A ±J spin glass on the diamond lattice, repeating every 16 sites

The infinite diamond lattice has sites (0,0,0), (1,1,1), repeated with periods (2,2,0), (2,0,2) and (0,2,2), with metric R² = x² + y² + z². Spins σ = ±1 have H = −Σ J σσ′, with bonds on the pairs at R² = 3. The couplings have periods (4,4,0), (4,0,4) and (0,4,4). A cell's sites are a (0,0,0), b (2,2,0), c (1,1,1), d (3,3,1), e (2,0,2), f (0,2,2), g (4,2,2), h (2,4,2), i (3,1,3), j (1,3,3), k (5,3,3), l (3,5,3), m (2,2,4), n (4,4,4), o (3,3,5), p (5,5,5). Two letters name a bond, which may cross into the next cell. Unless listed, J = 1.

Sample 1: J = −1 on bc, bd, ei, eo, fl, gi, hl, hp, mo.
Sample 2: J = −1 on bc, dg, dh, hp, jm, mo.
Sample 3: J = −1 on bl, gp, hp.
Sample 4: J = −1 on ai, aj, gk, hl, np.

Bound each sample's ground-state energy per cell, E₀, over all configurations of the infinite lattice.

Per cell, E = −S + 2W, where S is the sum of the strengths |J|, and W is that sum over the broken (positive) terms. A loop with a negative product of J is frustrated: it must break a bond. If such loops are weighted so that those through each term add to at most its strength, their total weight is at most W. Those tried here repeat no letter, and loops must close in the infinite lattice.

Sample 1 has S = 32. Its shortest candidates have 6 terms (acfomi, adhpmi, bcfonk, bdgpnl, ceimjf, ceknlf, dgimjh, dgknlh, eigpno, eimpnk, fjhpno, fjmpnl), and the best weights give W ≥ 3.
The certificate puts weight 1 on adhpmi, bdgpnl, bcfonk. So E₀ ≥ −32 + 2·3 = −26.
Setting σ = −1 only on b, i, l, n, o, and reversing all spins with each step of (4,0,4), breaks im, kn, np, so W = 3 and E₀ = −26. A ground state can break terms with spare strength only at zero density, and here these are ac, aj, ce, ei, ek, eo, fj, fl, gi, gk, hj, hl, jm, mo.

Sample 2 has S = 32. Its shortest candidates have 6 terms (acbkgi, acblhj, acekgd, acflhd, acfomi, aigphj, bceonl, bcfonk, bdgpnl, bkgphl, ceimjf, dgimjh, ekgpmo, fjhpno, fjmpnl, gimonk), and the best weights give W ≥ 4.
The certificate puts weight 1 on acekgd, aigphj, bcfonk, fjmpnl. So E₀ ≥ −32 + 2·4 = −24.
Setting σ = +1 only on a, b, d, o, and reversing all spins with each step of (4,0,4) or (0,4,4), breaks ac, gp, jm, no, so W = 4 and E₀ = −24. Strength is spare on bd, bl, dh, ei, eo, hl, im, mo.

Sample 3 has S = 32. Its shortest candidates have 6 terms (acblhj, adblfj, adgpmj, adhpmi, bceonl, bdhpnk, bkeofl, bkgphl, eigpno, ekgpmo, fjhpno, flhpmo), and the best weights give W ≥ 3.
The certificate puts weight 1 on acblhj, adhpmi, eigpno. So E₀ ≥ −32 + 2·3 = −26.
Setting σ = +1 on the whole cell breaks bl, gp, hp, so W = 3 and E₀ = −26. Strength is spare on bd, bk, ce, cf, dg, ek, fj, fl, fo, gk, jm, kn, ln, mo.

Sample 4 has S = 32. Its shortest candidates have 6 terms (acekgd, aceomj, acflhd, acfomi, adbkei, adblfj, adgpmj, adhpmi, bdgpnl, bdhpnk, eigpno, eimpnk, ekgpmo, fjhpno, fjmpnl, flhpmo, gimonk, hjmonl), and the best weights give W ≥ 3.
The certificate puts weight 1 on aceomj, adhpmi, bdgpnl. So E₀ ≥ −32 + 2·3 = −26.
Setting σ = +1 only on k, l, n, o, p, and reversing all spins with each step of (4,4,0), (4,0,4) or (0,4,4), breaks ad, mo, np, so W = 3 and E₀ = −26. Strength is spare on bc, bk, cf, ei, ek, fj, fl, fo, gi, gk, hj, hl, kn, no.

All this took 1 s.